Closed-walk bounds for the Γ-matrix Kitaev model on a partly bond-decorated maple-leaf lattice, K = (3, 2, 1, 1)

Spins 3/2, each with five anticommuting Hermitian matrices Γ that square to 1, sit on the infinite maple-leaf lattice with an extra site on each bond of one kind. Its 2D cell has twelve sites (A1 to A6, B1 to B6), and B3(−1,0) is B3 shifted by (−1,0) cells. Each cell's 21 bonds form four symmetry classes:
class 1, K₁ = 3: A1–B4, A2–B3, A3–B1, A4–B6, A5–B2, A6–B5 (making dimers)
class 2, K₂ = 2: A1–B1, A2–B5, A3–B2, A4–B3(−1,0), A5–B4, A6–B6(1,0) (making dimers)
class 3, K₃ = 1: A1–A6(−1,−1), A2–A5, A3–A4 (original bonds, making dimers)
class 4, K₄ = 1: A1–A2, A1–A4(0,−1), A2–A3(1,0), A3–A6(−1,−1), A4–A5, A5–A6 (original bonds, making hexagons)
A site uses a different Γ for each of its bonds in H = Σ K ΓᵢΓⱼ. Bound the ground-state energy per site, e, without assuming a flux sector.

Bounds are rounded outwards (lower ones down, upper ones up), and any percentage after “over” down. Gaps come from the printed bounds.

Kitaev's mapping turns H into free Majorana fermions with conserved bond signs uᵢⱼ = −uⱼᵢ = ±1. For the best signs, e = −⟨|ε|⟩/2, averaged over the eigenvalues ε of Mᵢⱼ = iKuᵢⱼ. Row sums show |ε| ≤ 8. The moments μₙ = ⟨εⁿ⟩ count closed walks, and odd loops cancel against their reverses. Let w₁, w₂, w₃, w₄, w₅, w₆, w₇ be the mean product of iu around these loops, from −1 (π flux) to 1:
w₁: A1–A2–A5–B4, six squares a cell
w₂: A1–B1–A3–B2–A5–B4, two hexagons a cell
w₃: A1–A2–A5–B2–A3–B1, six hexagons a cell
w₄: A1–A2–B5–A6–A5–B4, three hexagons a cell
w₅: A1–A2–A5–A4–A3–B1, six hexagons a cell
w₆: A1–A2–A5–A4–A3–A6(−1,−1), two hexagons a cell
w₇: A1–A2–A3(1,0)–A6(0,−1)–A5(0,−1)–A4(0,−1), one hexagon a cell
With ΣK² = 16 at A1 and 13 at B1,
  μ₂ = 29/2
  μ₄ = 653/2 + 24w₁
  μ₆ = 8563 + 1656w₁ + 432w₂ + 216w₃ + 108w₄ + 36w₅ + 2w₆ + w₇
  μ₈ = 485813/2 + 81408w₁ + 27648w₂ + 17856w₃ + 9072w₄ + 3648w₅ + 240w₆ + 120w₇ + 3552v
where −1 ≤ v ≤ 1 averages the 42 further loops a cell that 8 steps can trace.

Cauchy–Schwarz gives e ≥ −√μ₂/2 ≥ −1.9040. An even polynomial that touches t = |ε| from above at 3 and 5 uses more:
  17775 + 3811t² − 83t⁴ + t⁶ − 15360t = (t − 3)²(t − 5)²(79 + 16t + t²) ≥ 0.
Averaging gives 15360⟨|ε|⟩ ≤ 54498 − 336w₁ + 432w₂ + 216w₃ + 108w₄ + 36w₅ + 2w₆ + w₇, which is at most 55629, at w₁ = −1, w₂ = 1, w₃ = 1, w₄ = 1, w₅ = 1, w₆ = 1 and w₇ = 1. So e ≥ −18543/10240 > −1.8109.

For a trial sector, take u = 1 along each bond as listed, but −1 on A1–A4(0,−1) and A3–A6(−1,−1), repeated in every cell. Then w₁ = −1, w₂ = 1, w₃ = −1, w₄ = 1, w₅ = 1, w₆ = −1 and w₇ = 1, and this sector has μ₄ = 605/2 and μ₆ = 7266. Hölder's inequality gives e ≤ −√(μ₂³/μ₄)/2 ≤ −1.5873, and polynomials under |ε| of degree 8, 12 and 60 give −1.7238, −1.7648 and −1.7790. An uncertified band sum is −1.7791.

Any even polynomial above |ε| on [0, 8] bounds e from below once every loop is given its worst flux. A linear program picks one of each degree, and Sturm's theorem checks it. The last two columns describe the uncertified optimum, and like the gap they use the loop relations.
degree | loop types | e ≥ | with loop relations | relative gap to −1.7790 | touches at t | w₁, w₂, w₃, w₄
2 | 0 | −1.9040 | −1.9040 | 7.0% | 3.8 | –
4 | 1 | −1.8581 | −1.8581 | 4.4% | 3.6, 8.0 | −1
6 | 7 | −1.8092 | −1.7923 | 0.75% | 2.5, 5.1 | −0.84, 1, −0.84, 1
8 | 14 | −1.8066 | −1.7886 | 0.54% | 2.4, 5.0, 8.0 | −1, 1, −1, 1
10 | 53 | −1.8041 | −1.7811 | 0.12% | 2.1, 4.3, 5.5 | −0.91, 1, −0.91, 1
12 | 224 | −1.8041 | −1.7804 | 0.079% | 2.0, 4.0, 5.3, 8.0 | −0.99, 1, −0.99, 1
Loops of types 1 and 2 merge into one of type 3, whose sign is their product. That relation requires −w₁ + w₂ + w₃ ≤ 1. Without the relations, the optimum at degree 6 has w₁ = −1, w₂ = 1 and w₃ = 1, which makes the left side 3.

The best lower bound is the table's entry for degree 12 with loop relations, from a separate polynomial that isn't printed. So −1.7804 ≤ e ≤ −1.7790. At degree 12 with the loop relations, w₁ ≥ −0.65 would force e ≥ −1.7789, so over 82% of those squares have π flux; and w₂ ≤ 0.93 would force e ≥ −1.7789, so over 96% of those hexagons have zero flux; and w₃ ≥ −0.65 would force e ≥ −1.7789, so over 82% of those hexagons have π flux. Only w₁, w₂ and w₃ were tested in this way.